Sums of squares for the gap of a qutrit chain with a matrix-product ground state

On an infinite chain with the states |0⟩, |1⟩, |2⟩, Ω has amplitudes ⋯A(s₁)A(s₂)⋯, where
A(0) = [[2,−2], [−1,−2]]
A(1) = [[1,−1], [−2,1]]
A(2) = [[2,2], [−1,−1]]
In H = Σhᵢ, each h projects 2 adjacent sites on the kernel of their density matrix in Ω. Bound the bulk gap Δ.

All bounds are rounded outwards (lower ones down, upper ones up). The percentage width comes from the printed bounds, as does the percentage after “at least”, which is rounded down.

The entries of A(s₁)A(s₂) give the 2-site states that occur in Ω:
(1,1): 6|00⟩ + 6|01⟩ + 6|02⟩ + 3|10⟩ + 3|11⟩ + 3|12⟩ + 2|20⟩ − 2|21⟩ + 2|22⟩
(1,2): −4|01⟩ + 6|02⟩ − 2|11⟩ + 3|12⟩ − 8|20⟩ + 2|22⟩
(2,1): 3|01⟩ − 5|10⟩ − 4|11⟩ − 5|12⟩ − |20⟩ + |21⟩ − |22⟩
(2,2): 6|00⟩ − |01⟩ + 2|10⟩ + 3|11⟩ − 5|12⟩ + 4|20⟩ − |22⟩
They span 4 of 9 dimensions. Products of length 2 span all 2×2 matrices and 3 sites have exactly 4 zero-energy states. So on any longer stretch those differ only by their end indices, and Ω is the infinite chain's only one. The range of h is the orthogonal complement, spanned by these vectors:
|00⟩ − 2|01⟩ + |02⟩ − 3|10⟩ − |11⟩ + 2|12⟩ + 3|20⟩ + |21⟩ + |22⟩
3|00⟩ − |01⟩ − 2|02⟩ − 4|11⟩ + 2|12⟩ + |20⟩ − |21⟩ + |22⟩
|20⟩ + 5|21⟩ + 4|22⟩
|00⟩ − 2|02⟩ − 3|10⟩ + 3|11⟩ − 2|20⟩ − 4|21⟩ + |22⟩
3|00⟩ + 2|01⟩ − 3|02⟩ + 2|11⟩ + 2|12⟩ − 4|20⟩ + 4|21⟩ − 4|22⟩

The transfer map E(X) = ΣA(s)XA(s)ᵀ is [[9,−1,−1,9], [−6,−5,2,1], [−6,2,−5,1], [6,1,1,6]] on X₁₁,X₁₂,X₂₁,X₂₂. From (x + 7)(x − 15)(x² + 3x − 14) = 0 its top eigenvalue is λ = 15, with left eigenvector L = diag(1, 1) and right R = [[10,−3], [−3,6]]. The next in modulus is −7, so the correlation length is 1.31.

One site has density matrix [[110,43,29], [43,80,19], [29,19,50]]/240. A single mode Σₓe^(ikx)(Oₓ − ⟨O⟩)Ω is orthogonal to Ω, so Δ is at most its energy f/S, where f and S are the Fourier sums over all x of ⟨O₀†HOₓ⟩ and of the connected Cₓ = ⟨O₀†Oₓ⟩. Cₓ and S come from unrounded values:
O | ⟨O⟩ | C₀, C₁, C₂ | f | k | S | Δ ≤
|0⟩⟨0| | 11/24 | 143/576, −0.0501, 0.0202 | 0.2355 − 0.02574 cos k | π | 0.4116 | 0.635
|0⟩⟨1| | 43/240 | 0.301, −0.0263, 0.0288 | 0.2293 + 0.02571 cos k | π | 0.4527 | 0.450
|0⟩⟨2| | 29/240 | 0.194, −0.0313, 0.0139 | 0.172 − 0.0260 cos k | π | 0.305 | 0.650
|1⟩⟨0| | 43/240 | 0.426, −0.0263, 0.0288 | 0.4966 + 0.03164 cos k | π | 0.5777 | 0.805
|1⟩⟨1| | 1/3 | 2/9, 1/100, −59/2250 | 0.2070 + 0.08285 cos k | 2π/3 | 0.2513 | 0.659
|1⟩⟨2| | 19/240 | 0.202, −177/6400, 0.0116 | 0.268 − 0.0444 cos k | π | 0.299 | 1.05
|2⟩⟨0| | 29/240 | 0.444, −0.0313, 0.0139 | 0.576 + 0.0909 cos k | π | 0.555 | 0.875
|2⟩⟨1| | 19/240 | 0.327, −177/6400, 0.0116 | 0.4306 − 0.006164 cos k | π | 0.4241 | 1.03
|2⟩⟨2| | 5/24 | 95/576, −17/576, −47/8640 | 0.1613 − 0.01598 cos k | π | 160/747 | 0.828
Optimizing a plane wave of one tensor B that replaces the A's on 1, 2, 3, 4, 5 sites (8, 24, 72, 216, 648 parameters, 2 s) gives Δ ≤ 0.185, 0.1676, 0.16709, 0.16705, 0.16705 at k = π.

Lower bounds. Let εₘ be the least nonzero level of m consecutive terms with open ends. Terms more than 1 apart commute, so their products are ≥ 0, and ‖h‖ ≤ 1. Squaring the block and adding its translates, as Knabe did, then gives Δ ≥ (mεₘ − 1)/(m − 1), which no length below makes positive. Gosset and Mozgunov's weights j(m + 1 − j) on the terms give (25/21)(ε₄ − 1/5) at m = 4. More flexibly, a semidefinite program makes Σᵢⱼhᵢhⱼ/(m − |i − j|) − γΣhᵢ/m + Y⊗1 − 1⊗Y ≥ 0 on the block, where Y acts on the excited states of m − 1 terms, within each class of strings that they connect. Over all translates Y cancels and only distant products are missing, so H² ≥ γH and Δ ≥ γ.
m | largest matrix | εₘ ≥ | Gosset–Mozgunov | unknowns in Y | γ | seconds
2 | 27 | 0.2663 | none | 15 | fails (≈ −0.23) | 0.01
3 | 81 | 0.2514 | none | 276 | 0.155 | 0.1
4 | 243 | 0.2300 | 1/28 | 3003 | 0.16643 | 8

What mattered at m = 3. Each version of that inequality is limited by a worst block state (uncertified), whose products at distance 0, 1, … add up to about the best γ, in units of its energy. With Y = 0 it has 37, 51, 12% of its energy on successive terms, whereas Y forces equal shares.
version | products by distance | γ
Y = 0 | 1.000, −1.125, 0.022 | none
no products beyond distance 1 | 1.000, −1.139 | none
full | 1.000, −0.927, 0.083 | 0.155

So 0.16643 ≤ Δ ≤ 0.16705, a width of 0.37% of the upper bound. The level ε₄ exceeds Δ by at least 37%. A ring of 9 sites has gap 0.197 (uncertified), but these bounds are for the infinite chain.